A ground-state bootstrap for a spin-½ chain with XXZ, ZXX, YY and Z terms

Each site n ∈ ℤ has a spin ½, with Pauli matrices Xₙ, Yₙ, Zₙ, and

H = Σₙ [−XₙXₙ₊₁Zₙ₊₂ − ZₙXₙ₊₁Xₙ₊₂ + 1.5 YₙYₙ₊₁ + Zₙ].

Without a trial state, bound ⟨YₙYₙ₊₁⟩ and the energy per site, e, in every translation-invariant ground state.

Bounds are rounded outwards (lower ones down, upper ones up). Widths and percentages come from the printed bounds.

A ground state is stationary and no local operator A can lower its energy, so ⟨[H, A]⟩ = 0 and ⟨A†[H, A]⟩ ≥ 0. Here

[H, Xₙ] = 2i(Yₙ − 1.5Yₙ₋₁Zₙ − 1.5ZₙYₙ₊₁ − Xₙ₋₂Xₙ₋₁Yₙ − YₙXₙ₊₁Xₙ₊₂),
[H, Yₙ] = 2i(−Xₙ + Xₙ₋₂Xₙ₋₁Xₙ − Zₙ₋₂Xₙ₋₁Zₙ − Xₙ₋₁ZₙZₙ₊₁ − Zₙ₋₁ZₙXₙ₊₁ + XₙXₙ₊₁Xₙ₊₂ − ZₙXₙ₊₁Zₙ₊₂),
[H, Zₙ] = 2i(1.5Yₙ₋₁Xₙ + 1.5XₙYₙ₊₁ + Zₙ₋₂Xₙ₋₁Yₙ + Xₙ₋₁YₙZₙ₊₁ + Zₙ₋₁YₙXₙ₊₁ + YₙXₙ₊₁Zₙ₊₂).

A semidefinite program over locally translation-invariant density matrices on four spins gives only ⟨YₙYₙ₊₁⟩ ≤ 1. Each line adds one equation, or the real part of one inequality, rescaled and with its strings translated to the origin. It was picked for its gain and brevity, from up to 12 violated ones tried at that step. Its value at the previous optimum and the program's new bound follow.
- A = 2X₂ + iY₁Z₂: ⟨5Z₁ + 15Y₁Y₂ + 6Y₁Y₃ − 7X₁X₂Z₃ − 4X₁Z₂X₃ − 5Z₁X₂X₃⟩ ≤ −6 (was 21.00), and now ⟨YₙYₙ₊₁⟩ ≤ 0.298.
- A = Y₁X₂: ⟨3Z₁ + 2X₁X₂ − 2Y₁Y₂ + 2Z₁Z₂ − 2X₁X₃ + 2Z₁Z₃ + 3Y₁Z₂Y₃ − 2X₁X₂X₃X₄ + 2Y₁Y₂X₃X₄ + 2Z₁X₂Z₃X₄⟩ = 0 (was −1.85), and now ⟨YₙYₙ₊₁⟩ ≤ 0.231.
- A = X₁ − 2X₂ − iY₁Z₂: ⟨8Z₁ − 3X₁X₂ + 18Y₁Y₂ + 6Z₁Z₂ + 6Y₁Y₃ − 8X₁X₂Z₃ − 4X₁Z₂X₃ − 6Z₁X₂X₃ − 2X₁X₂Z₄⟩ ≤ −6 (was −4.97), and now ⟨YₙYₙ₊₁⟩ ≤ 0.210.
- A = X₁X₂ + Z₁Z₂: ⟨Z₁ + 3Y₁Y₂ − 3Y₁Y₃ − 2X₁X₂Z₃ + 2X₁Z₂X₃ − 2Z₁X₂X₃⟩ ≤ 0 (was 0.71), and now ⟨YₙYₙ₊₁⟩ ≤ 0.207.

Starting afresh from e ≤ 2.511:
- A = X₁ + iZ₁Y₂: ⟨2Z₁ + 6Y₁Y₂ + 3Y₁Y₃ − 2X₁X₂Z₃ − 2X₁Z₂X₃ − 4Z₁X₂X₃⟩ ≤ −3 (was 10.59), and now e ≤ 0.312.
- A = 2X₁X₂ + Z₁Z₂: ⟨8Z₁ + 15Y₁Y₂ − 12Y₁Y₃ − 10X₁X₂Z₃ + 8X₁Z₂X₃ − 10Z₁X₂X₃⟩ ≤ 0 (was 16.69), and now e ≤ −0.231.
- A = Z₁ − 2iX₁Y₂: ⟨8Z₁ + 15Y₁Y₂ + 6Y₁Y₃ − 18X₁X₂Z₃ − 4X₁Z₂X₃ − 10Z₁X₂X₃ + 8Z₁Z₂Z₃⟩ ≤ −6 (was −0.72), and now e ≤ −0.331.
The short conditions tried left ⟨YₙYₙ₊₁⟩ ≥ −1 almost or wholly unchanged.

The state may be averaged over complex conjugation and over the Pauli strings that commute with H, which settles many equations. With the remaining ones that fit the window (for single strings A within it), and the inequalities of all A on k adjacent spins, the bounds are as follows. Widths are those of e, relative to the estimate |e| ≈ 2.21913 from the trial state below.

spins | k | equations | ⟨YₙYₙ₊₁⟩ | e | width / |e| | time
3 | 1 | 0 | −1 to 0.617 | −3.562 to 0.201 | 170% | 0.08 s
4 | 2 | 2 | −0.990 to 0.105 | −2.453 to −0.679 | 80% | 0.1 s
5 | 3 | 10 | −0.859 to −0.330 | −2.405 to −1.437 | 44% | 0.8 s
6 | 3 | 46 | −0.829 to −0.384 | −2.381 to −1.478 | 41% | 8 s

A matrix-product state of bond dimension 32 has ⟨YₙYₙ₊₁⟩ = −0.6792 and proves e ≤ −2.21913. On six spins:

conditions | ⟨YₙYₙ₊₁⟩
equations only | −0.898 to 0.920
equations, k = 1 | −0.898 to 0.262
equations, k = 2 | −0.898 to −0.039
equations, k = 3 | −0.829 to −0.384
e ≤ −2.21913 only | −0.909 to −0.542
equations, k = 3, e ≤ −2.21913 | −0.802 to −0.610

On six spins positivity alone gives e ≥ −2.381, and commutators add nothing to these digits. Without a trial state, the best bounds are −0.829 ≤ ⟨YₙYₙ₊₁⟩ ≤ −0.384 and −2.381 ≤ e ≤ −1.478. They come from the first table's row for six spins. The programs' certificates are not printed.